Closed-walk bounds for the Kitaev model on a modulated hyperoctagon lattice, K = (1, 3, 2)

Spins 1/2, with their three Pauli matrices Γ, sit on an infinite hyperoctagon lattice with a periodic pattern of couplings. Its 3D cell has four sites (A1, A2, B1, B2), and B2(0,−1,0) is B2 shifted by (0,−1,0) cells. Each cell's six bonds form three symmetry classes:
class 1, K₁ = 1: A1–A2 (making dimers)
class 2, K₂ = 3: B1–B2 (making dimers)
class 3, K₃ = 2: A1–B1, A1–B2(0,−1,0), A2–B1(1,0,0), A2–B2(1,0,1) (making chains)
A site uses a different Γ for each of its bonds in H = Σ K ΓᵢΓⱼ. Bound the ground-state energy per site, e, without assuming a flux sector.

Bounds are rounded outwards (lower ones down, upper ones up). Gaps come from the printed bounds.

Kitaev's mapping turns H into free Majorana fermions with conserved bond signs uᵢⱼ = −uⱼᵢ = ±1. For the best signs, e = −⟨|ε|⟩/2, averaged over the eigenvalues ε of Mᵢⱼ = iKuᵢⱼ. Row sums show |ε| ≤ 7. The moments μₙ = ⟨εⁿ⟩ count closed walks, and odd loops cancel against their reverses. Let w₁, w₂, w₃, w₄, w₅, w₆ be the mean product of iu around these loops, from −1 (π flux) to 1:
w₁: A1–A2–B1(1,0,0)–B2(1,0,0)–A1(1,1,0)–B1(1,1,0)–A2(0,1,0)–A1(0,1,0)–B2–B1, four decagons a cell
w₂: A1–B1–A2(−1,0,0)–B2(0,0,1)–B1(0,0,1)–A1(0,0,1)–B2(0,−1,1)–A2(−1,−1,0)–B1(0,−1,0)–B2(0,−1,0), one decagon a cell
w₃: A1–A2–B2(1,0,1)–A1(1,1,1)–B1(1,1,1)–A2(0,1,1)–A1(0,1,1)–B2(0,0,1)–A2(−1,0,0)–B1, one decagon a cell
w₄: A1–A2–B1(1,0,0)–B2(1,0,0)–A1(1,1,0)–B1(1,1,0)–A2(0,1,0)–B2(1,1,1)–B1(1,1,1)–A2(0,1,1)–A1(0,1,1)–B2(0,0,1)–A2(−1,0,0)–B1, four 14-site loops a cell
w₅: A1–A2–B1(1,0,0)–B2(1,0,0)–A1(1,1,0)–B1(1,1,0)–B2(1,1,0)–A2(0,1,−1)–A1(0,1,−1)–B2(0,0,−1)–B1(0,0,−1)–A2(−1,0,−1)–B2–B1, one 14-site loop a cell
w₆: A1–A2–B2(1,0,1)–A1(1,1,1)–A2(1,1,1)–B1(2,1,1)–B2(2,1,1)–A2(1,1,0)–A1(1,1,0)–B1(1,1,0)–A2(0,1,0)–A1(0,1,0)–B2–B1, one 14-site loop a cell
With ΣK² = 9 at A1 and 17 at B1,
  μ₂ = 13
  μ₄ = 297
  μ₆ = 7669
  μ₈ = 209105
  μ₁₀ = 5900253 + 11520w₁ + 11520w₂ + 1280w₃
  μ₁₂ = 170649849 + 1188864w₁ + 1216512w₂ + 135168w₃
  μ₁₄ = 5029456837 + 78398208w₁ + 80833536w₂ + 9210880w₃ + 258048w₄ + 145152w₅ + 16128w₆

Cauchy–Schwarz gives e ≥ −√μ₂/2 ≥ −1.8028. An even polynomial that touches t = |ε| from above at 2 and 5 uses more:
  5900 + 2211t² − 68t⁴ + t⁶ − 6860t = (t − 2)²(t − 5)²(59 + 14t + t²) ≥ 0.
Averaging gives 6860⟨|ε|⟩ ≤ 22116 for any flux. So e ≥ −5529/3430 > −1.6120.

For a trial sector, take u = 1 along each bond as listed, but −1 on A1–B1, repeated in every cell. Then w₁ = 1, w₂ = 1, w₃ = 1, w₄ = 1, w₅ = 1 and w₆ = 1, and this sector has μ₄ = 297 and μ₆ = 7669. Hölder's inequality gives e ≤ −√(μ₂³/μ₄)/2 ≤ −1.3598, and polynomials under |ε| of degree 8, 12, 16, 20 and 32 give −1.4660, −1.5208, −1.5386, −1.5462 and −1.5560. An uncertified band sum is −1.5624.

Any even polynomial above |ε| on [0, 7] bounds e from below once every loop is given its worst flux. A linear program picks one of each degree, and Sturm's theorem checks it. The last two columns describe the uncertified optimum, and like the gap they use the loop relations.
degree | loop types | e ≥ | with loop relations | relative gap to −1.5560 | touches at t | w₁, w₂, w₃, w₄
2 | 0 | −1.8028 | −1.8028 | 16% | 3.6 | –
4 | 0 | −1.7131 | −1.7131 | 10% | 3.1, 7.0 | –
6 | 0 | −1.6103 | −1.6103 | 3.5% | 1.8, 5.1 | –
8 | 0 | −1.5983 | −1.5983 | 2.7% | 1.7, 5.0, 7.0 | –
10 | 3 | −1.5839 | −1.5839 | 1.8% | 1.4, 4.3, 5.5 | 1, 1, 1
12 | 3 | −1.5813 | −1.5813 | 1.6% | 1.4, 4.1, 5.4, 7.0 | 1, 1, 1
14 | 6 | −1.5760 | −1.5760 | 1.3% | 1.2, 3.2, 4.8, 5.7 | 1, 1, 1, 1
16 | 19 | −1.5754 | −1.5745 | 1.2% | 1.2, 2.9, 4.7, 5.7, 7.0 | 1, 1, 1, 1
18 | 50 | −1.5742 | −1.5711 | 0.97% | 1.0, 2.4, 4.3, 5.2, 5.9 | 1, 1, 1, 1
20 | 98 | −1.5741 | −1.5703 | 0.92% | 1.0, 2.2, 4.2, 5.1, 5.8, 7.0 | 1, 1, 1, 1
The 3762 loop relations at degree 20 are among the linear inequalities that follow when two loops' signs fix that of a third.

The best lower bound is the table's entry for degree 20 with loop relations, from a separate polynomial that isn't printed. So −1.5703 ≤ e ≤ −1.5560. The 0.0143 between the bounds is too wide for this energy argument to fix the sign of w₁, w₂ or w₃. Only w₁, w₂ and w₃ were tested in this way.